Raising a lower bound with T1 and T2 operators, a few at a time: 7 electrons in 6 orbitals of H₃C···F···CH₂OH with F 1.43 Å from C2 and 2.53 Å from C6

The reacting complex H₃C···F···CH₂OH, with F 1.43 Å from C2 and 2.53 Å from C6, in a straight line. Bond lengths in Å: C2–H3 1.08. We keep 7 electrons in 6 localized ROHF/cc-pVDZ orbitals of the doublet, and freeze the other 28. Filled in the mean field: 1 = σ(F–C2), 2 = σ(C2–H3), 3 = p(F). Half filled: 4 = sp(C6). Empty: 5 = σ*(F–C2), 6 = σ*(C2–H3).

Let a_p and b_p remove an up and a down electron from orbital p, and E_pq = a_p†a_q + b_p†b_q. Then H = Σ h_pq E_pq + ½ Σ (pq|rs) (E_pq E_rs − δ_qr E_ps) is defined by these rounded integrals, with h_pq = h_qp and (pq|rs) = (qp|rs) = (rs|pq). Any others are set to zero. That can drop small repulsion integrals. With that and the rounding, this H is only a model of the active space. Energies are in millihartree.
h11 = −4235, h22 = −2870, h33 = −3712, h44 = −1517, h55 = −2894, h66 = −1992, h12 = −130, h13 = −20, h14 = −66, h15 = −426, h16 = 10, h23 = −44, h24 = −6, h25 = 139, h26 = −254, h34 = −1, h35 = 5, h36 = 53, h45 = 76, h46 = −3, h56 = 105
(11|11) = 881, (11|22) = 377, (11|33) = 730, (11|44) = 204, (11|55) = 683, (11|66) = 384, (22|22) = 712, (22|33) = 286, (22|44) = 135, (22|55) = 445, (22|66) = 638, (33|33) = 889, (33|44) = 236, (33|55) = 558, (33|66) = 291, (44|44) = 587, (44|55) = 185, (44|66) = 135, (55|55) = 640, (55|66) = 449, (66|66) = 626
(12|12) = 9, (13|13) = 62, (15|15) = 183, (16|16) = 10, (25|25) = 27, (26|26) = 153, (35|35) = 23, (56|56) = 26
(11|12) = 18, (11|14) = 26, (11|15) = 151, (11|16) = −11, (11|23) = 8, (11|25) = −38, (11|26) = 81, (11|36) = −16, (11|45) = −16, (11|56) = −27, (22|12) = 6, (22|13) = 10, (22|14) = 15, (22|15) = −79, (22|16) = 23, (22|23) = −6, (22|25) = −5, (22|36) = 12, (22|45) = −21, (22|56) = −13, (33|12) = 7, (33|14) = 13, (33|15) = 209, (33|16) = −17, (33|25) = −29, (33|26) = 43, (33|36) = −32, (33|45) = −5, (33|56) = −23, (44|14) = −19, (44|15) = 30, (44|25) = −6, (44|26) = 9, (44|36) = −5, (44|45) = 31, (55|12) = 13, (55|14) = 23, (55|15) = 28, (55|16) = −5, (55|25) = −22, (55|26) = 107, (55|36) = −7, (55|45) = −21, (55|56) = −10, (66|13) = 6, (66|14) = 16, (66|15) = −78, (66|16) = 17, (66|23) = −5, (66|36) = 12, (66|45) = −21, (66|56) = −7
(12|15) = −7, (12|16) = 7, (12|25) = −14, (12|26) = 10, (12|56) = −12, (13|35) = 30, (13|56) = −7, (14|26) = 5, (15|16) = −13, (15|26) = −32, (15|36) = −16, (15|45) = 11, (15|56) = −10, (16|25) = −11, (16|56) = −13, (23|26) = 5, (25|26) = −7, (25|56) = 22, (26|45) = −6, (26|56) = 5

E₀ is the lowest energy of this finite-basis H for 7 electrons with total spin 1/2. ⟨H⟩ is linear in the moments γ_pq = ⟨E_pq⟩ and Γ(pq|rs) = ⟨E_pq E_rs⟩ − δ_qr γ_ps, the spin-free one- and two-electron reduced density matrices (RDMs). As H is real, we can take the state to be real, with γ_pq = γ_qp and Γ(pq|rs) = Γ(rs|pq) = Γ(qp|sr). Minimizing ⟨H⟩ over all values of the moments that meet a chosen set of necessary conditions is a semidefinite program, and gives a lower bound (the variational 2-RDM method, or bootstrap).

Our operators are the excitations E_pq, the triplet excitations M_pq = √6 b_p†a_q, the singlet pairs S_pq = b_q a_p + b_p a_q, the triplet pairs T_pq = √6 a_q a_p, the hole pairs S† and T†, and c_p = √2 a_p and c†. The square roots only clear fractions. Averaging a state over all directions of its spin leaves γ and Γ unchanged, so we always do so, for trial states too. Then γ and Γ determine the averages of our operators' products, through ⟨a_p†a_q⟩ = γ_pq/2, ⟨a_p†b_r†b_s a_q⟩ = [2Γ(pq|rs) + Γ(ps|rq)]/6 and ⟨a_p†a_r†a_s a_q⟩ = [Γ(pq|rs) − Γ(ps|rq)]/6, and the same with a and b exchanged.

The N-representability conditions that we impose are:
- Sum rules, two for the number of electrons and one for the total spin: Σ γ_pp = 7, Σ_r Γ(pq|rr) = 6γ_pq and Σ Γ(pq|qp) = −12.
- The square O†O has ⟨O†O⟩ ≥ 0 for every real combination O of the operators in a chosen basis, so that their moment matrix ⟨A†B⟩ is positive semidefinite. It has a block for each type of operator, and the constant 1 counts as type E. Complete blocks give the P (S, T), Q (S†, T†) and G (E, M) conditions.

For a cubic operator O, the three-body terms cancel in the anticommutator {O†, O} = O†O + OO†, which we take as its square. So ⟨{O†, O}⟩ ≥ 0 is one more condition on the same moments (Erdahl). Cubic operators in the basis get blocks of their own, with entries ⟨{A†, B}⟩. The blocks Ec and Ma hold the products E_pq c_r (spin 1/2) and M_pq a_r (spin 3/2), and if complete they give the T2 condition. Sc and Ta hold S_pq c_r (spin 1/2) and T_pq a_r (spin 3/2), and give T1. Not all are independent, as S_pq c_r + S_qr c_p + S_rp c_q = 0. As in the T2′ condition, block Ec can also take linear operators L′ and L″, through ⟨(O + L′)†(O + L′) + (O + L″)(O + L″)†⟩ ≥ 0. We still write this as ⟨{O†, O}⟩, counting L′ and L″ among O's terms and marking them, as in c1′ and c1″.

This H is small enough to diagonalize, so we do that first. To make a trial state, we take the main kets of the exact lowest state, and optimize and round their amplitudes. This trial state, which we don't normalize, gives an upper bound. In its kets, pq creates the singlet pair a_p†b_q† + a_q†b_p†, pp creates a_p†b_p†, and a lone p creates a_p†.
ψ = 1000|11 22 33 4⟩ − 90|22 33 55 4⟩ − 88|11 33 66 4⟩ + 14|15 26 33 4⟩ − 13|11 33 55 4⟩ + 12|11 22 33 5⟩ − 12|11 22 55 4⟩ − 10|15 22 33 4⟩ − 9|11 22 35 4⟩ + 8|16 25 33 4⟩ + 8|22 33 55 1⟩ + 8|33 55 66 4⟩ − 7|11 33 44 2⟩ + 7|15 22 36 4⟩ − 5|12 33 55 4⟩ + 5|22 33 56 4⟩ + 4|11 33 56 4⟩ − 4|12 33 66 4⟩ + 3|11 22 33 6⟩ + 3|11 26 33 4⟩ + 3|11 26 33 5⟩ − 3|22 33 44 1⟩ − 3|22 33 66 4⟩ − 2|11 23 66 4⟩ − 2|22 33 44 5⟩ + 2|22 36 55 4⟩ + 2|26 33 44 1⟩ + |13 22 55 4⟩ + |15 33 66 4⟩ − |16 22 33 4⟩ + |16 33 55 4⟩ − |25 33 66 4⟩ + |26 33 55 4⟩
Its energy is U ≈ −14122.071, and its correlation energy, counted from its first ket, is 33. The orbitals hold 1.98, 1.98, 2.00, 1.00, 0.02 and 0.02 electrons. By the gap we mean U minus the lower bound, and by a gain or loss a rise or fall of the lower bound. We also use E₀ to judge our progress and decide when to stop.

We start with every linear and quadratic operator in the basis. The bound is then −14123.621.

At each step we look for single operators or small groups that would rule out the current minimizer, and shortlist them, mainly by cheap estimates that use ψ. We try each candidate by solving again, and keep the one that raises the bound most per operator. Those that we show or work through are picked afterwards: the winner, and a sample that favours large gains and violations. Choices are made before rounding, and ties or very near ties are broken arbitrarily. Gains, losses and computed bounds follow from the rounded gaps, so a very small gain or loss shows as zero. Moments, matrix entries, weights and other diagnostics are each rounded from unrounded values, so they can disagree in the last digits, or show as zero when small. Numbers are computed in floating point unless they are called proved. Proved bounds are rounded outwards, and the windows between them come from the printed numbers, as do percentages. By the minimizer we mean the optimal moments, taken near their analytic centre if they aren't unique.

In tables, O combines the new operators, and perhaps some already in the basis, so that its square has a negative average at the minimizer.

Steps 1 to 6, showing only what we keep:
step | gap | add | O | ⟨{O†, O}⟩ | in ψ | gain
1 | 1.550 | S56c2, S66c1 | S56c2 − 0.2 S66c1 | −0.0054 | 0.0015 | 0.276
2 | 1.274 | S55c1 | S56c2 + 0.8 S55c1 − 0.3 S66c1 | −0.0027 | 0.0031 | 0.088
3 | 1.186 | M54a5 | M54a5 | −0.033 | 0.0041 | 0.051
4 | 1.135 | S33c1 | S56c2 + 0.9 S55c1 − 0.3 S66c1 + 0.02 S33c1 | −0.0011 | 0.0029 | 0.046
5 | 1.089 | S25c6 | S25c6 − 0.7 S55c1 + 0.1 S66c1 − 0.01 S33c1 | −0.0016 | 0.00089 | 0.057
6 | 1.032 | S22c1 | S55c1 − 0.6 S25c6 + 0.02 S22c1 + 0.01 S33c1 | −0.0015 | 0.0011 | 0.097

The dual solution is a certificate: it writes ⟨H⟩ as the bound plus nonnegative terms, such as weighted squares. A term's slack is its value in ψ, so the slacks add up to the gap and show where the bound, or ψ, falls short. In a tight certificate, an operator's square can therefore have a large weight only if the operator nearly annihilates ψ. A certificate's split into squares isn't unique, so squares that we quote in different places can come from different splits. If a square averages to −v at the minimizer, forcing it up to zero should raise the bound by about kv²/2, where k is its stiffness. A new operator often gains more than that, since it allows other squares too. One extra solve gives the stiffness of every square: 1/k = gᵀ(∇²Φ)⁻¹g, where g is the gradient of that average with respect to the independent moments, and Φ = −μ Σ log det is the interior-point solver's barrier, summed over the blocks and scalar inequalities, at the central path's point with μ = gap/200.

Step 7. The gap is 0.935. We try 29 candidates, and show 10.
Terms with most slack, taking at most one from each block: the square of E66 + 0.99 E22 − 0.63 E15 − 2.87 + … with weight 273 has 0.18; the square of S55c1 + 0.87 S56c2 − 0.63 S25c6 − 0.16 S66c1 + … with weight 63 has 0.11; the square of M66 + 0.62 M55 + 0.6 M22 + 0.27 M15 + … with weight 47 has 0.09.
The off-diagonal moments that lower the minimizer's energy most, relative to ψ, are Γ(11|25) = 0.009 (0.000 in ψ; coefficient −76 in ⟨H⟩, counting every term with this moment), Γ(25|33) = 0.009 (0.000 in ψ; coefficient −58 in ⟨H⟩), γ26 = 0.0059 (0.0049 in ψ; coefficient −508 in ⟨H⟩) and Γ(15|15) = −0.1803 (−0.1782 in ψ; coefficient 183 in ⟨H⟩).
add | lowest eigenvector of the enlarged matrix | eigenvalue −v | eigenvector's square in ψ | k | kv²/2 | gain
E42c6, E46c2 | 0.7 E42c6 − 0.7 E46c2 | −0.022 | 0.0016 | 140 | 0.034 | 0.021
M11a4 | M11a4 − 0.2 M54a5 | −0.016 | 0.0028 | 140 | 0.018 | 0.026
M41a5 | M41a5 + 0.03 M54a5 | −0.0087 | 0.0025 | 540 | 0.020 | 0.016
S11c4 | 0.8 S55c1 − 0.5 S25c6 + 0.3 S56c2 − 0.012 S11c4 + … | −0.00050 | 0.00073 | 170000 | 0.021 | 0.042
S15c4 | 0.7 S55c1 − 0.5 S25c6 + 0.4 S15c4 + 0.2 S56c2 + … | −0.0014 | 0.0010 | 8800 | 0.009 | 0.017
S16c2 | S16c2 + 0.04 S56c2 − 0.03 S25c6 + … | −0.0027 | 0.00038 | 18000 | 0.066 | 0.053
S16c5 | 0.7 S16c5 + 0.5 S55c1 + 0.5 S56c2 − 0.2 S25c6 + … | −0.00078 | 0.00056 | 17000 | 0.005 | 0.011
S24c6 | S24c6 − 0.2 S25c6 + … | −0.011 | 0.0013 | 210 | 0.013 | 0.010
S46c2 | S46c2 + 0.1 S56c2 + … | −0.010 | 0.0013 | 210 | 0.011 | 0.008
T14a5 | T14a5 | −0.011 | 0.0018 | 530 | 0.032 | 0.020
We keep S16c2, which takes three electrons from σ(F–C2), σ(C2–H3) and σ*(C2–H3). Since S16c2 takes an electron from the nearly empty σ*(C2–H3), and its adjoint puts an electron into the nearly full σ(C2–H3), both nearly annihilate ψ, and its square averages to only 0.0004 there. The new certificate has S16c2 in the square of S16c2 − 0.13 S56c2 − 0.1 S55c1 + 0.04 S66c1 + 0.002 S22c1 + …, with weight 39, and its cross terms with S16c2 supply 5.4 of the coefficient 14 of Γ(12|61) in ⟨H⟩.

Step 8. The gap is 0.882. We try 29 candidates, and show 11.
(a) The minimizer has γ55 = 0.0193 (0.0183 in ψ) and Γ(45|55) = 0.0009 (−0.0001 in ψ; coefficient −42 in ⟨H⟩). For A = S55c1, B = S45c1, C = S22c1 and D = S33c1,
⟨{A†, A}⟩ = 8 − 4γ11 − 8γ55 + 4Γ(11|55) + 4Γ(55|55) = 0.0050
⟨{A†, B}⟩ = −4γ45 + 2Γ(11|45) + 4Γ(45|55) = 0.0050, ⟨{B†, B}⟩ = 4 − 2γ11 − 2γ44 − 2γ55 + Γ(11|44) + Γ(11|55) + 2Γ(44|55) + 2Γ(45|54) = 0.0052
⟨{A†, C}⟩ = 4Γ(25|25) = −0.140, ⟨{B†, C}⟩ = 4Γ(24|25) = −0.001, ⟨{C†, C}⟩ = 8 − 4γ11 − 8γ22 + 4Γ(11|22) + 4Γ(22|22) = 7.87
⟨{A†, D}⟩ = 4Γ(35|35) = −0.11, ⟨{B†, D}⟩ = 4Γ(34|35) = 0.00, ⟨{C†, D}⟩ = 4Γ(23|23) = 0.00, ⟨{D†, D}⟩ = 8 − 4γ11 − 8γ33 + 4Γ(11|33) + 4Γ(33|33) = 7.92
So O = A − 0.7B + 0.02C + 0.01D has ⟨{O†, O}⟩ = −0.0033, against 0.0017 in ψ.
Adding S45c1 would give the enlarged matrix the lowest eigenvalue −0.0033, whose eigenvector's square has stiffness 3900, which suggests a gain of 0.021. It gains 0.045.
(b) The minimizer has Γ(14|41) = −0.981 (−0.991 in ψ; coefficient 0 in ⟨H⟩). For A = T14a5,
⟨{A†, A}⟩ = 6 − 3γ11 − 3γ44 − 3γ55 + Γ(11|44) + Γ(11|55) − Γ(14|41) − Γ(15|51) + Γ(44|55) − Γ(45|54) = −0.011
So O = A has ⟨{O†, O}⟩ = −0.011, against 0.0018 in ψ.
Adding T14a5 would give eigenvalue −0.011 and stiffness 520, so we expect 0.031. It gains 0.024.
Gains from other candidates: E42c6 → 0.007; E42c6, E45c6 and E46c2 → 0.033; M11a4 → 0.030; M41a5 → 0.020; S11c4 → 0.041; S12c6 → 0.025; S24c6 and S46c2 → 0.042; S46c2 → 0.019; S56c4 → 0.037.
We keep S45c1, which takes three electrons from σ(F–C2), sp(C6) and σ*(F–C2). Since S45c1 takes an electron from the nearly empty σ*(F–C2), and its adjoint puts an electron into the nearly full σ(F–C2), both nearly annihilate ψ, and its square averages to only 0.0019 there. The new certificate has S45c1 in the square of S55c1 + 0.68 S16c2 − 0.66 S25c6 − 0.14 S45c1 + …, with weight 35, and its cross terms with S45c1 supply −20 of the coefficient −32 of Γ(11|45) in ⟨H⟩.

Step 9. The gap is 0.837. We try 29 candidates, and show 6.
Slack in each block or other part of the certificate, leaving out any that rounds to zero: E 0.35, M 0.16, S 0.05, S† 0.09, T† 0.04, Ma 0.02, Sc 0.13.
The minimizer has Γ(14|41) = −0.980 (−0.991 in ψ; coefficient 0 in ⟨H⟩). For A = M11a4,
⟨{A†, A}⟩ = 3γ11 − 3Γ(11|11) − Γ(11|44) − 2Γ(14|41) = −0.018
So O = A has ⟨{O†, O}⟩ = −0.018, against 0.0034 in ψ.
Adding M11a4 would give eigenvalue −0.018 and stiffness 140, so we expect 0.023. It gains 0.032.
Other candidates:
add | eigenvector | −v | in ψ | k | kv²/2 | gain
M41a5 | M41a5 + 0.03 M54a5 | −0.010 | 0.0025 | 540 | 0.027 | 0.024
S11c4 | 0.9 S55c1 − 0.5 S25c6 + 0.2 S56c2 − 0.012 S11c4 + … | −0.00055 | 0.00063 | 150000 | 0.023 | 0.044
S16c5 | 0.6 S55c1 + 0.5 S56c2 + 0.5 S16c5 − 0.3 S25c6 + … | −0.00065 | 0.00051 | 27000 | 0.006 | 0.016
S46c2 | S46c2 + 0.1 S25c6 − 0.07 S56c2 − 0.04 S45c1 + … | −0.014 | 0.0013 | 260 | 0.025 | 0.023
T14a5 | T14a5 | −0.011 | 0.0018 | 520 | 0.031 | 0.026
We keep S11c4, which takes three electrons from σ(F–C2) and sp(C6).

Step 10. The gap is 0.793. We try 31 candidates, and show 5.
Gains from some candidates: E46c2 → 0.012; M11a4 → 0.030; S12c6 and S22c5 → 0.069; S16c5 → 0.013; S22c5 and S26c1 → 0.069.
A larger group can help where its members can't. So when progress is slow, we may also add many of a block's operators at once, and repeatedly drop those that the certificate needs least. Of the groups along the way that are small enough for one step (never over 14) and keep over 15% of the gain that the pruning starts with, we take the one that gains most per operator. Blocks that are hardly violated or lack fewer than four operators are left out. A dash means that the operators added gain too little to be worth pruning, or that pruning left no such group. In blocks Ec, Ma and Sc the pruning starts from only 64 of the missing operators.
block | lowest eigenvalue if complete | missing operators | gain from all | group left by pruning | its gain | per operator
Ec | −0.032 | 228 | 0.749 | E11c5, E12c6, E14c1, E24c2, E33c5, E44c4, E44c5, E54c5, E64c6, c4′, c5′, c5″ | 0.061 | 0.0051
Ma | −0.020 | 89 | 0.545 | M11a5, M12a6, M14a6, M21a6, M22a5, M25a6, M41a5, M51a2, M51a5, M52a3, M52a6, M61a2 | 0.196 | 0.016
Sc | −0.032 | 81 | 0.567 | S11c2, S44c1, S55c2, S56c4, S66c2 | 0.117 | 0.023
Ta | −0.013 | 20 | 0.069 | – | – | –
We keep S12c6 and S22c5.

Step 11. The gap is 0.724. We try 29 candidates, and show 13.
(a) The minimizer has Γ(46|64) = −0.016 (−0.008 in ψ; coefficient 0 in ⟨H⟩) and Γ(24|45) = −0.05 (0.00 in ψ; coefficient 0 in ⟨H⟩). For A = S24c6, B = S46c2 and C = S45c6,
⟨{A†, A}⟩ = 4 − 2γ22 − 2γ44 − 2γ66 + 2Γ(22|44) + Γ(22|66) + 2Γ(24|42) + Γ(44|66) = −0.009
⟨{A†, B}⟩ = −2 + γ22 + γ44 + γ66 − Γ(22|44) − Γ(24|42) + Γ(26|62) − Γ(44|66) − Γ(46|64) = 0.013, ⟨{B†, B}⟩ = 4 − 2γ22 − 2γ44 − 2γ66 + Γ(22|44) + Γ(22|66) + 2Γ(44|66) + 2Γ(46|64) = −0.014
⟨{A†, C}⟩ = −2γ25 + 2Γ(24|45) + 2Γ(25|44) + Γ(25|66) = −0.10, ⟨{B†, C}⟩ = γ25 − Γ(24|45) − Γ(25|44) + Γ(26|65) = 0.05, ⟨{C†, C}⟩ = 4 − 2γ44 − 2γ55 − 2γ66 + 2Γ(44|55) + Γ(44|66) + 2Γ(45|54) + Γ(55|66) = 1.97
So O = A − B + 0.1C has ⟨{O†, O}⟩ = −0.059, against 0.023 in ψ.
Adding S24c6, S45c6 and S46c2 would give eigenvalue −0.030 and stiffness 140, so we expect 0.063. They gain 0.084, and separately they gain 0.013, 0.024 and 0.021.
(b) The minimizer has Γ(46|64) = −0.016 (−0.008 in ψ; coefficient 0 in ⟨H⟩) and Γ(24|42) = −0.996 (−0.992 in ψ; coefficient 0 in ⟨H⟩). For A = S46c2 and B = S24c6,
⟨{A†, A}⟩ = 4 − 2γ22 − 2γ44 − 2γ66 + Γ(22|44) + Γ(22|66) + 2Γ(44|66) + 2Γ(46|64) = −0.014
⟨{A†, B}⟩ = −2 + γ22 + γ44 + γ66 − Γ(22|44) − Γ(24|42) + Γ(26|62) − Γ(44|66) − Γ(46|64) = 0.013, ⟨{B†, B}⟩ = 4 − 2γ22 − 2γ44 − 2γ66 + 2Γ(22|44) + Γ(22|66) + 2Γ(24|42) + Γ(44|66) = −0.009
So O = A − 0.8B has ⟨{O†, O}⟩ = −0.041, against 0.0024 in ψ.
Adding S24c6 and S46c2 would give eigenvalue −0.025 and stiffness 140, so we expect 0.044. They gain 0.058, and separately they gain 0.013 and 0.021.
Gains from other candidates: E42c6 → 0.008; E42c6, E45c6 and E46c2 → 0.034; E42c6 and E46c2 → 0.024; E46c2 → 0.013; M11a4 → 0.028; M41a5 → 0.019; S12c5 → 0.024; S15c4 → 0.007; S44c1 → 0.028; S46c2 → 0.021; T14a5 → 0.022.
We keep S24c6 and S46c2.

Step 12. The gap is 0.666. We try 29 candidates, and show 8.
Terms with most slack: the square of E15 − 0.9 E66 − 0.9 E22 + 2.19 + … with weight 187 has 0.14; the square of S55c1 + 0.9 S56c2 − 0.61 S25c6 − 0.14 S66c1 + … with weight 69 has 0.07.
(a) The minimizer has Γ(22|45) = 0.0246 (0.0233 in ψ; coefficient −42 in ⟨H⟩) and γ45 = 0.0112 (0.0116 in ψ; coefficient 152 in ⟨H⟩). For A = T24a6 and B = T25a6,
⟨{A†, A}⟩ = 6 − 3γ22 − 3γ44 − 3γ66 + Γ(22|44) + Γ(22|66) − Γ(24|42) − Γ(26|62) + Γ(44|66) − Γ(46|64) = 0.0010
⟨{A†, B}⟩ = −3γ45 + Γ(22|45) − Γ(24|52) + Γ(45|66) − Γ(46|65) = 0.0024, ⟨{B†, B}⟩ = 6 − 3γ22 − 3γ55 − 3γ66 + Γ(22|55) + Γ(22|66) − Γ(25|52) − Γ(26|62) + Γ(55|66) − Γ(56|65) = 0.0009
So O = A − B has ⟨{O†, O}⟩ = −0.0029, against 0.0019 in ψ.
Adding T24a6 and T25a6 would give eigenvalue −0.0014 and stiffness 8700, so we expect 0.009. They gain 0.016, though neither helps alone.
(b) The minimizer has Γ(14|56) = −0.0025 (0.0001 in ψ; coefficient 0 in ⟨H⟩) and Γ(46|64) = −0.0093 (−0.0082 in ψ; coefficient 0 in ⟨H⟩). For A = S46c2, B = S12c5 and C = S24c6,
⟨{A†, A}⟩ = 4 − 2γ22 − 2γ44 − 2γ66 + Γ(22|44) + Γ(22|66) + 2Γ(44|66) + 2Γ(46|64) = 0.0003
⟨{A†, B}⟩ = −Γ(14|56) − Γ(16|54) = 0.0026, ⟨{B†, B}⟩ = 4 − 2γ11 − 2γ22 − 2γ55 + 2Γ(11|22) + Γ(11|55) + 2Γ(12|21) + Γ(22|55) = 0.0043
⟨{A†, C}⟩ = −2 + γ22 + γ44 + γ66 − Γ(22|44) − Γ(24|42) + Γ(26|62) − Γ(44|66) − Γ(46|64) = 0.0001, ⟨{B†, C}⟩ = Γ(14|56) = −0.0025, ⟨{C†, C}⟩ = 4 − 2γ22 − 2γ44 − 2γ66 + 2Γ(22|44) + Γ(22|66) + 2Γ(24|42) + Γ(44|66) = 0.002
So O = A − 0.7B − 0.5C has ⟨{O†, O}⟩ = −0.0026, against 0.0038 in ψ.
Adding S12c5 would give eigenvalue −0.0024 and stiffness 1900, so we expect 0.005. It gains 0.032.
(c) The minimizer has Γ(24|45) = −0.05 (0.00 in ψ; coefficient 0 in ⟨H⟩). For A = S24c6, B = S46c2 and C = S45c6,
⟨{A†, A}⟩ = 4 − 2γ22 − 2γ44 − 2γ66 + 2Γ(22|44) + Γ(22|66) + 2Γ(24|42) + Γ(44|66) = 0.0022
⟨{A†, B}⟩ = −2 + γ22 + γ44 + γ66 − Γ(22|44) − Γ(24|42) + Γ(26|62) − Γ(44|66) − Γ(46|64) = 0.0001, ⟨{B†, B}⟩ = 4 − 2γ22 − 2γ44 − 2γ66 + Γ(22|44) + Γ(22|66) + 2Γ(44|66) + 2Γ(46|64) = 0.000
⟨{A†, C}⟩ = −2γ25 + 2Γ(24|45) + 2Γ(25|44) + Γ(25|66) = −0.102, ⟨{B†, C}⟩ = γ25 − Γ(24|45) − Γ(25|44) + Γ(26|65) = 0.050, ⟨{C†, C}⟩ = 4 − 2γ44 − 2γ55 − 2γ66 + 2Γ(44|55) + Γ(44|66) + 2Γ(45|54) + Γ(55|66) = 1.97
So O = A − 0.7B + 0.07C has ⟨{O†, O}⟩ = −0.0075, against 0.012 in ψ.
Adding S45c6 would give eigenvalue −0.0056 and stiffness 260, so we expect 0.004. It gains 0.026.
Gains from other candidates: M61a5 → 0.004; S15c2 → 0.011; S15c6 → 0.017; S44c1 → 0.026; S55c6 → 0.028.
We keep S12c5, which takes three electrons from σ(F–C2), σ(C2–H3) and σ*(F–C2).

Step 13. The gap is 0.634. We try 30 candidates, and show 9.
The minimizer has Γ(46|64) = −0.0093 (−0.0082 in ψ; coefficient 0 in ⟨H⟩) and Γ(24|45) = −0.033 (0.000 in ψ; coefficient 0 in ⟨H⟩). For A = S46c2, B = S25c6, C = S12c5 and D = S56c4,
⟨{A†, A}⟩ = 4 − 2γ22 − 2γ44 − 2γ66 + Γ(22|44) + Γ(22|66) + 2Γ(44|66) + 2Γ(46|64) = 0.00042
⟨{A†, B}⟩ = γ45 − Γ(22|45) − Γ(24|52) − Γ(45|66) − Γ(46|65) = 0.00018, ⟨{B†, B}⟩ = 4 − 2γ22 − 2γ55 − 2γ66 + 2Γ(22|55) + Γ(22|66) + 2Γ(25|52) + Γ(55|66) = 0.0008
⟨{A†, C}⟩ = −Γ(14|56) − Γ(16|54) = 0.0011, ⟨{B†, C}⟩ = γ16 − Γ(12|26) + Γ(15|56) − Γ(16|22) = −0.0001, ⟨{C†, C}⟩ = 4 − 2γ11 − 2γ22 − 2γ55 + 2Γ(11|22) + Γ(11|55) + 2Γ(12|21) + Γ(22|55) = 0.005
⟨{A†, D}⟩ = γ25 + Γ(24|45) − Γ(25|66) − Γ(26|65) = −0.030, ⟨{B†, D}⟩ = γ24 − Γ(24|55) − Γ(25|54) + Γ(26|64) = 0.015, ⟨{C†, D}⟩ = −Γ(14|26) − Γ(16|24) = 0.003, ⟨{D†, D}⟩ = 4 − 2γ44 − 2γ55 − 2γ66 + Γ(44|55) + Γ(44|66) + 2Γ(55|66) + 2Γ(56|65) = 1.97
So O = A − 0.4B − 0.2C + 0.02D has ⟨{O†, O}⟩ = −0.00053, against 0.0022 in ψ.
Adding S56c4 would give eigenvalue −0.0011 and stiffness 3000, so we expect 0.002. It gains 0.022.
Other candidates:
add | eigenvector | −v | in ψ | k | kv²/2 | gain
S12c3 | 0.7 S25c6 − 0.6 S55c1 − 0.2 S56c2 − 0.011 S12c3 + … | −0.00040 | 0.00048 | 180000 | 0.014 | 0.032
S14c5 | 0.8 S14c5 + 0.3 S55c1 + 0.2 S12c6 + 0.2 S56c2 + … | −0.0037 | 0.0017 | 750 | 0.005 | 0.021
S15c4 | 0.6 S15c4 + 0.5 S45c1 − 0.3 S56c2 − 0.3 S12c6 + … | −0.0023 | 0.00094 | 3000 | 0.008 | 0.021
S23c1 | 0.6 S25c6 + 0.5 S56c2 − 0.4 S55c1 + 0.008 S23c1 + … | −0.00025 | 0.00055 | 96000 | 0.003 | 0.015
S44c1 | 0.7 S45c1 + 0.6 S44c1 − 0.3 S24c6 − 0.2 S55c1 + … | −0.0032 | 0.0011 | 3300 | 0.017 | 0.021
S55c6 | 0.8 S12c6 − 0.4 S16c2 − 0.3 S12c5 − 0.011 S55c6 + … | −0.00078 | 0.00048 | 64000 | 0.019 | 0.025
S66c3 | 0.6 S25c6 − 0.5 S55c1 − 0.4 S56c2 − 0.04 S66c3 + … | −0.000082 | 0.00057 | 570000 | 0.002 | 0.005
T12a6, T24a6, T25a6 | 0.7 T24a6 − 0.5 T25a6 + 0.5 T12a6 | −0.0020 | 0.0010 | 6800 | 0.014 | 0.027
We keep S12c3, which takes three electrons from σ(F–C2), σ(C2–H3) and p(F). To see why S25c6 and S12c3 go together, note that S25c6|15 22 36 4⟩ = S12c3|11 22 33 4⟩. These kets have amplitudes 7 and 1000 in ψ, so they cancel in S25c6 − 0.007 S12c3. Its square averages to 0.00026 in ψ, against 0.00045 for S25c6 alone.

Step 14. The gap is 0.602. We try 30 candidates, and show 8.
add | eigenvector | −v | in ψ | k | kv²/2 | gain
E12c2, E46c2, E56c2 | 0.7 E56c2 + 0.7 E46c2 − 0.2 E12c2 | −0.0016 | 0.0015 | 7800 | 0.010 | 0.011
S13c2 | 0.8 S56c2 + 0.5 S55c1 − 0.2 S24c6 − 0.01 S13c2 + … | −0.00028 | 0.00036 | 180000 | 0.007 | 0.017
S15c4 | 0.6 S15c4 + 0.5 S45c1 − 0.3 S56c2 − 0.3 S12c6 + … | −0.0024 | 0.0010 | 2800 | 0.008 | 0.022
S44c1 | 0.7 S45c1 + 0.6 S44c1 − 0.3 S24c6 − 0.2 S55c1 + … | −0.0034 | 0.0011 | 3500 | 0.020 | 0.021
S44c2 | 0.8 S44c2 − 0.5 S46c2 + 0.2 S45c1 + 0.2 S24c6 + … | −0.0034 | 0.00076 | 390 | 0.002 | 0.004
S55c6 | 0.8 S12c6 − 0.4 S16c2 − 0.3 S12c5 − 0.011 S55c6 + … | −0.00081 | 0.00053 | 62000 | 0.020 | 0.026
T12a6, T24a6, T25a6 | 0.7 T24a6 − 0.5 T25a6 + 0.5 T12a6 | −0.0020 | 0.0010 | 6500 | 0.013 | 0.026
T15a6, T24a6, T25a6 | 0.7 T24a6 − 0.6 T25a6 + 0.4 T15a6 | −0.0019 | 0.00083 | 6700 | 0.012 | 0.020
We keep S55c6, which takes three electrons from σ*(F–C2) and σ*(C2–H3).

Step 15. The gap is 0.576. We try 30 candidates, and show 9.
(a) The minimizer has Γ(55|55) = 0.0180 (0.0169 in ψ) and γ45 = 0.0112 (0.0116 in ψ; coefficient 152 in ⟨H⟩). For A = M51a5, B = M41a5 and C = M62a5,
⟨{A†, A}⟩ = 3γ55 − Γ(11|55) − 2Γ(15|51) − 3Γ(55|55) = 0.0010
⟨{A†, B}⟩ = 3γ45 − 2Γ(11|45) − Γ(14|51) − 3Γ(45|55) = −0.0023, ⟨{B†, B}⟩ = 3γ44 − 2Γ(11|44) + Γ(11|55) − Γ(14|41) − Γ(15|51) − 2Γ(44|55) − Γ(45|54) = 0.0036
⟨{A†, C}⟩ = −2Γ(12|65) − Γ(15|62) = −0.0093, ⟨{B†, C}⟩ = −2Γ(12|64) − Γ(14|62) = −0.001, ⟨{C†, C}⟩ = 3γ66 + Γ(22|55) − 2Γ(22|66) − Γ(25|52) − Γ(26|62) − 2Γ(55|66) − Γ(56|65) = 0.09
So O = A + 0.5B + 0.1C has ⟨{O†, O}⟩ = −0.0015, against 0.0019 in ψ.
Adding M41a5, M51a5 and M62a5 would give eigenvalue −0.0014 and stiffness 10000, so we expect 0.010. They gain 0.011, and separately they gain 0.000, 0.000 and 0.000.
(b) The minimizer has γ55 = 0.0191 (0.0183 in ψ). For A = S14c5,
⟨{A†, A}⟩ = 4 − 2γ11 − 2γ44 − 2γ55 + 2Γ(11|44) + Γ(11|55) + 2Γ(14|41) + Γ(44|55) = −0.0021
So O = A has ⟨{O†, O}⟩ = −0.0021, against 0.0019 in ψ.
Adding S14c5 would give eigenvalue −0.0039 and stiffness 700, so we expect 0.005. It gains 0.023.
Gains from other candidates: S14c5 and S44c1 → 0.044; S16c5 → 0.005; S22c6 → 0.017; S45c6 → 0.022; S56c4 → 0.021; T14a5, T24a6 and T25a6 → 0.017; T24a6 and T25a6 → 0.015.
We keep S14c5, which takes three electrons from σ(F–C2), sp(C6) and σ*(F–C2). The new certificate has S14c5 in the square of S56c2 + 0.7 S55c1 + 0.35 S12c6 + 0.22 S14c5 + …, with weight 45, and its cross terms with S14c5 supply −28 of the coefficient −32 of Γ(11|45) in ⟨H⟩.

Step 16. The gap is 0.553. We try 30 candidates, and show 10.
add | eigenvector | −v | in ψ | k | kv²/2 | gain
E46c2, E56c2 | 0.9 E46c2 + 0.5 E56c2 | −0.00057 | 0.0019 | 11000 | 0.002 | 0.002
S13c2 | 0.8 S56c2 + 0.5 S55c1 − 0.2 S24c6 − 0.009 S13c2 + … | −0.00025 | 0.00035 | 270000 | 0.008 | 0.017
S15c2 | 0.5 S55c1 + 0.4 S15c2 + 0.4 S46c2 + 0.4 S56c2 + … | −0.00067 | 0.00087 | 5800 | 0.001 | 0.005
S23c1 | 0.8 S56c2 + 0.5 S55c1 − 0.2 S24c6 + 0.009 S23c1 + … | −0.00025 | 0.00035 | 270000 | 0.008 | 0.017
S24c1 | 0.6 S55c1 − 0.5 S45c1 + 0.4 S14c5 − 0.03 S24c1 + … | −0.0020 | 0.0033 | 1600 | 0.003 | 0.012
S44c1 | 0.6 S44c1 + 0.6 S45c1 − 0.4 S14c5 − 0.2 S55c1 + … | −0.0038 | 0.0018 | 2900 | 0.021 | 0.021
S44c2 | 0.9 S44c2 + 0.3 S45c1 + 0.1 S56c2 + 0.1 S24c6 + … | −0.0029 | 0.00059 | 670 | 0.003 | 0.003
S45c6 | 0.5 S46c2 − 0.5 S24c6 − 0.4 S25c6 − 0.03 S45c6 + … | −0.0014 | 0.0026 | 1900 | 0.002 | 0.023
S56c4 | 0.7 S56c2 + 0.5 S46c2 − 0.3 S14c5 + 0.025 S56c4 + … | −0.0010 | 0.0022 | 7200 | 0.004 | 0.022
T24a6, T25a6 | 0.7 T25a6 − 0.7 T24a6 | −0.0012 | 0.00090 | 15000 | 0.011 | 0.011
We keep S45c6, which takes three electrons from sp(C6), σ*(F–C2) and σ*(C2–H3).

Step 17. The gap is 0.530. We try 31 candidates, and show 13.
Slack by part: E 0.25, M 0.07, S 0.01, S† 0.05, T† 0.03, Sc 0.12.
(a) The minimizer has Γ(14|22) = 0.0080 (0.0046 in ψ; coefficient 30 in ⟨H⟩) and Γ(46|64) = −0.0095 (−0.0082 in ψ; coefficient 0 in ⟨H⟩). For A = E46c2, B = E16c2 and C = E56c2,
⟨{A†, A}⟩ = 2γ44 − Γ(22|44) + Γ(22|66) + 2Γ(46|64) = 0.0006
⟨{A†, B}⟩ = 2γ14 − Γ(14|22) + 2Γ(16|64) = −0.0012, ⟨{B†, B}⟩ = 2γ11 − Γ(11|22) + 2Γ(16|61) + Γ(22|66) = 0.0013
⟨{A†, C}⟩ = 2γ45 − Γ(22|45) + 2Γ(46|65) = −0.0020, ⟨{B†, C}⟩ = 2γ15 − Γ(15|22) + 2Γ(16|65) = −0.0002, ⟨{C†, C}⟩ = 2γ55 − Γ(22|55) + Γ(22|66) + 2Γ(56|65) = 0.0031
So O = A + 0.6B + 0.5C has ⟨{O†, O}⟩ = −0.0017, against 0.0027 in ψ.
Adding E16c2, E46c2 and E56c2 would give eigenvalue −0.0011 and stiffness 12000, so we expect 0.007. They gain 0.007, though none of them helps alone.
(b) The minimizer has Γ(22|46) = 0.009 (0.006 in ψ; coefficient 0 in ⟨H⟩) and Γ(44|46) = 0.0007 (0.0000 in ψ; coefficient 0 in ⟨H⟩). For A = S44c2 and B = S46c2,
⟨{A†, A}⟩ = 8 − 4γ22 − 8γ44 + 4Γ(22|44) + 4Γ(44|44) = −0.0027
⟨{A†, B}⟩ = −4γ46 + 2Γ(22|46) + 4Γ(44|46) = 0.0024, ⟨{B†, B}⟩ = 4 − 2γ22 − 2γ44 − 2γ66 + Γ(22|44) + Γ(22|66) + 2Γ(44|66) + 2Γ(46|64) = 0.000
So O = A − 0.5B has ⟨{O†, O}⟩ = −0.0051, against 0.00068 in ψ.
Adding S44c2 would give eigenvalue −0.0050 and stiffness 450, so we expect 0.006. It gains 0.005.
(c) The minimizer has Γ(44|45) = −0.0016 (−0.0002 in ψ; coefficient 62 in ⟨H⟩). For A = S44c1 and B = S45c1,
⟨{A†, A}⟩ = 8 − 4γ11 − 8γ44 + 4Γ(11|44) + 4Γ(44|44) = 0.0036
⟨{A†, B}⟩ = −4γ45 + 2Γ(11|45) + 4Γ(44|45) = −0.0060, ⟨{B†, B}⟩ = 4 − 2γ11 − 2γ44 − 2γ55 + Γ(11|44) + Γ(11|55) + 2Γ(44|55) + 2Γ(45|54) = 0.0036
So O = A + B has ⟨{O†, O}⟩ = −0.0048, against 0.0020 in ψ.
Adding S44c1 would give eigenvalue −0.0037 and stiffness 3300, so we expect 0.023. It gains 0.025.
Gains from other candidates: M41a5, M51a5 and M55a6 → 0.003; S13c2 → 0.017; S22c4 → 0.006; S23c1 → 0.017; S24c1 → 0.009; S44c5 → 0.003; S56c1 → 0.003; S66c2 → 0.010; T15a6, T24a6 and T25a6 → 0.018; T24a6 and T25a6 → 0.013.
We keep S44c1, which takes three electrons from σ(F–C2) and sp(C6).

Step 18. The gap is 0.505. We try 48 candidates, and show 4.
Gains from some candidates: M51a5 and M55a6 → 0.001; S25c3 → 0.015; S35c2 → 0.012; S44c2 → 0.009.
We again add many operators at once and prune them. In blocks Ec, Ma and Sc the pruning starts from only 64 of the missing operators.
block | lowest eigenvalue if complete | missing operators | gain from all | group left by pruning | its gain | per operator
Ec | −0.0079 | 228 | 0.461 | – | – | –
Ma | −0.0041 | 89 | 0.279 | M11a5, M12a3, M12a6, M21a6, M23a6, M25a6, M51a4, M51a5, M52a3, M52a6, M61a2, M62a3, M62a5 | 0.056 | 0.0043
Sc | −0.0093 | 71 | 0.279 | S11c2, S22c6, S23c1, S35c2, S44c2, S55c2, S66c2, S66c4 | 0.121 | 0.015
Ta | −0.0018 | 20 | 0.045 | T12a3, T12a6, T15a6, T23a5, T24a6, T25a6, T45a6 | 0.026 | 0.0037
We keep S11c2, S22c6, S23c1, S35c2, S44c2, S55c2, S66c2 and S66c4.

Steps 19 to 21, showing only what we keep:
step | gap | add | O | ⟨{O†, O}⟩ | in ψ | gain
19 | 0.384 | S23c5 | S12c6 − 0.25 S22c6 − 0.14 S22c5 − 0.08 S23c5 − 0.07 S35c2 − 0.01 S55c6 | −0.000066 | 0.00038 | 0.010
20 | 0.374 | S46c5 | S14c5 + 0.8 S44c2 − 0.5 S44c1 − 0.4 S24c6 + 0.23 S12c5 + 0.02 S46c5 | −0.00017 | 0.0032 | 0.010
21 | 0.364 | S14c2 | (no short one found with round coefficients and a sizeable violation) | – | – | 0.009

At steps 3, 15 and 19 we also tried adding many operators at once and pruning them, but got no better small group. With 31 operators added, the bound is −14122.426 and the gap is 0.355. We stop here to keep the program small.

To judge what completing one block would gain, we can add up kv²/2 over the negative eigenvectors that it would have at the last minimizer:
block | lowest eigenvalue | Σ kv²/2 | gain
Ec | −0.0070 | 0.46 | 0.311
Ma | −0.0032 | 0.14 | 0.160
Sc | −0.0077 | 0.064 | 0.129
Ta | −0.0021 | 0.010 | 0.026
Completing every cubic block would leave a gap of 0.044.

To see which of the first 18 choices still matter, we take each out of the final basis in turn:
operators | gain when added | loss if removed now
S56c2, S66c1 | 0.276 | 0.270
S55c1 | 0.088 | 0.195
M54a5 | 0.051 | 0.000
S33c1 | 0.046 | 0.099
S25c6 | 0.057 | 0.193
S22c1 | 0.097 | 0.047
S16c2 | 0.053 | 0.110
S45c1 | 0.045 | 0.054
S11c4 | 0.044 | 0.032
S12c6, S22c5 | 0.069 | 0.082
S24c6, S46c2 | 0.058 | 0.054
S12c5 | 0.032 | 0.014
S12c3 | 0.032 | 0.031
S55c6 | 0.026 | 0.040
S14c5 | 0.023 | 0.025
S45c6 | 0.023 | 0.022
S44c1 | 0.025 | 0.037
S11c2, S22c6, S23c1, S35c2, S44c2, S55c2, S66c2, S66c4 | 0.121 | 0.128

Call an orbital full if it holds over 1.5 electrons in ψ, empty if under 0.5, and otherwise half-full. This is what the bound loses when a whole class of operators is taken out of the basis, leaving aside the constant and any linear operators:
block | takes electrons from | puts them into | operators | loss
Ma | empty, half-full | empty | 1 | 0.000
Sc | full, full, full | – | 5 | 0.237
Sc | full, full, half-full | – | 2 | 0.045
Sc | empty, full, full | – | 7 | 0.299
Sc | empty, full, half-full | – | 4 | 0.159
Sc | empty, empty, full | – | 6 | 0.683
Sc | full, half-full, half-full | – | 2 | 0.045
Sc | empty, empty, half-full | – | 3 | 0.062
Sc | empty, empty, empty | – | 1 | 0.040

A cheaper search takes the candidate with the highest score per operator at each step, without trying the others. Let −v be the lowest eigenvalue that the candidate's block would have at the minimizer, and s the average in ψ of that eigenvector's square. To offset the factors √6, we divide the violations in blocks Ma and Ta by 1.5 before comparing them. From the same start, each score picks up to 14 operators, and stops sooner if it finds no candidate that fits. These are its picks, and the gap after each:
By the violation v: M54a5 → 1.535; M11a4 → 1.504; S46c2 → 1.503; S44c1 → 1.485; S45c1 → 1.434; S14c2 → 1.434; S24c6 → 1.431; S45c6 → 1.427; S45c2 → 1.426; S14c5 → 1.414; S56c2 and S66c1 → 1.173; S55c1 → 1.057; S44c5 → 1.042.
By the relative violation v/(v + s): S46c2 → 1.532; S24c6 → 1.510; S14c5 → 1.502; T25a6 → 1.450; S25c6 → 1.433; T12a3 → 1.419; T15a6 → 1.413; T45a6 → 1.399; S16c2 → 1.393; T24a6 → 1.382; S35c2 → 1.377; S15c2 → 1.355; S44c6 → 1.352; S45c6 → 1.344.
By their product v²/(v + s): M54a5 → 1.535; S24c6 and S46c2 → 1.502; S44c1 → 1.484; S45c1 → 1.436; S45c6 → 1.432; S44c2 → 1.426; S56c2 and S66c1 → 1.191; S14c5 → 1.175; S44c5 → 1.159; S44c6 → 1.147; S55c1 → 1.030; S25c6 → 0.919.
By the estimate kv²/2, capped at gap × v/(v + s): S56c2 and S66c1 → 1.274; M54a5 → 1.234; S55c1 → 1.135; S16c2 → 1.104; S25c6 → 1.039; S33c1 → 0.973; S22c1 → 0.882; T14a5 → 0.858; S45c1 → 0.811; S11c4 → 0.769; S56c4 → 0.735; S26c1 → 0.710; S22c5 → 0.672.
The search above left 0.666 after 14 operators.

The sum-of-squares certificate for the conditions that we chose, rounded to rational numbers and verified in exact arithmetic, proves E₀ ≥ −14122.427. These are some of its main squares:
weight | operator | slack
522 | E15 − 0.17 E22 − 0.17 E66 − 0.13 E31 + … | 0.053
350 | E26 + 0.22 E55 + 0.19 E11 − 0.83 + … | 0.052
171 | S11† + 0.26 S15† + 0.2 S35† + 0.1 S33† + … | 0.010
79 | S56c2 + 0.5 S55c1 − 0.24 S25c6 − 0.15 S24c6 + … | 0.013
46 | S12c6 − 0.39 S22c6 − 0.17 S12c5 − 0.15 S22c5 + … | 0.018
44 | S25c6 − 0.91 S55c1 − 0.16 S44c2 − 0.12 S24c6 + … | 0.012
The sum E11 + E55 counts the electrons in σ(F–C2) and σ*(F–C2) together, and that number fluctuates much less than its parts: its variance is 0.0018 in ψ, against 0.035 for E55 alone.

With the trial state, we have proved −14122.427 ≤ E₀ ≤ −14122.070, a window of 0.357, or 1.1% of ψ's correlation energy. Our earlier diagonalization gave E₀ ≈ −14122.108, so the lower bound is off by 0.319 and the upper by 0.038.